Temple and Schur bounds for V₅ as a triangular bipyramid

All 5 sites are V⁴⁺ (s = 1/2). H = Σ J Sᵢ·Sⱼ over 9 bonds (model values, cm⁻¹):
J = 150 on 3–4, 3–5
J = 120 on 1–5, 2–4, 2–5
J = 100 on 1–2, 1–3, 2–3
J = 90 on 1–4
Bound E(S), the lowest energy of total spin S, and find the ground state's spin.

Bounds are rounded outwards (lower ones down, upper ones up), and the squared elements w and the terms of Schur's sum are rounded up. Errors and differences come from the printed numbers.

With S(…) summing spins, H is H₀ = 150 S₃·S(4,5) + 120 S₂·S(3,4,5) + 100 S₁·S(2,3,4,5) plus V = −10 S₁·S₄ + 20 S₁·S₅ − 20 S₂·S₃. If S(4,5), S(3,4,5) and S(2,3,4,5) have spins a, b and c, H₀ has Kambe's levels ε = −75 a(a+1) + 15 b(b+1) + 10 c(c+1) + 50 S(S+1) − 138.75. Piece by piece,
  −10 S₁·S₄ ≥ −10×(1/2)×(1/2) = −2.5
  20 S₁·S₅ ≥ −20×(1/2)×(1/2 + 1) = −15
  −20 S₂·S₃ ≥ −20×(1/2)×(1/2) = −5
So V ≥ −2.5 − 15 − 5 = −22.5.

By Weyl, a sector's nth level is at least its nth ε − 22.5; ρ is this bound for n = 2. Its first Kambe state has ⟨H⟩ = η ≥ E, where each bond of V adds J × projection factors × the dot product of the groups it joins. V's squared elements w to other states follow from 6j symbols, and only nonzero ones are listed. Temple gives E ≥ η − Σw/(ρ − η) if η < ρ. The Schur complement gives E ≥ L if L < ρ and Σ w/(ε − 22.5 − L) ≤ η − L.

S = 1/2, 5 multiplets: (a, b, c) = (1, 1/2, 0) at ε = −240, (1, 1/2, 1) at −220, (1, 3/2, 1) at −175, (0, 1/2, 0) at −90, …
  η = −240 + 0 + 0 − 20×(−1/3)×(−3/4) = −245, and ρ = −242.5.
  To (1, 1/2, 1) at −220: w = (−10 + 20)²×1/12 < 8.3334
  To (1, 3/2, 1) at −175: w = (−10 + 20)²×1/24 < 4.1667
  To (0, 1/2, 1) at −70: w = (−10 − 20)²×1/16 = 56.25
  Temple: E ≥ −245 − 68.7501/2.5 ≥ −272.501, worse than Weyl's −262.5.
  Schur: L = −247.215 works, as 8.3334/4.715 + 4.1667/49.715 + 56.25/154.715 ≤ 1.76743 + 0.08382 + 0.36358 = 2.21483 ≤ 2.215.

S = 3/2, 4 multiplets: (a, b, c) = (1, 1/2, 1) at ε = −70, (1, 3/2, 1) at −25, (1, 3/2, 2) at 15, (0, 1/2, 1) at 80.
  η = −70 − 10×(1/3)×(1/2) + 20×(1/3)×(1/2) − 20×(−1/3)×(1/4) = −200/3, between −66.66667 and −66.66666, and ρ = −47.5.
  To (1, 3/2, 1) at −25: w = (−10 + 20 + 8×20)²×1/288 < 100.35
  To (1, 3/2, 2) at 15: w = (−10 + 20)²×5/96 < 5.2084
  To (0, 1/2, 1) at 80: w = (−10 − 20)²×1/48 = 18.75
  Temple: E ≥ −66.66667 − 124.3084/19.16666 ≥ −73.153.
  Schur: L = −71.14 works, as 100.35/23.64 + 5.2084/63.64 + 18.75/128.64 ≤ 4.24493 + 0.08185 + 0.14576 = 4.47254 ≤ 4.47333.

Diagonalization certifies −245.9480 ≤ E(1/2) ≤ −245.9479. Errors from that upper end, relative to η − E ≈ −245 + 245.9479 = 0.9479, with Schur and Ritz keeping the lowest Kambe states exactly:
  Weyl: ≥ −262.5 (1746%)
  Temple: ≥ −272.501 (2801%)
  1 state: ≥ −247.215 (134%), ≤ −245 (100%)
  2 states: ≥ −246.058 (12%), ≤ −245.351 (63%)
  3 states: ≥ −246.003 (5.8%), ≤ −245.478 (50%)
  4 states: ≥ −246.003 (5.8%), ≤ −245.480 (49%)

For other spins Weyl gives E(5/2) ≥ 242.5 from (1, 3/2, 2). So S = 1/2 is lowest, by between −71.14 + 245.9479 = 174.8079 and −66.66666 + 245.948 = 179.28134 cm⁻¹.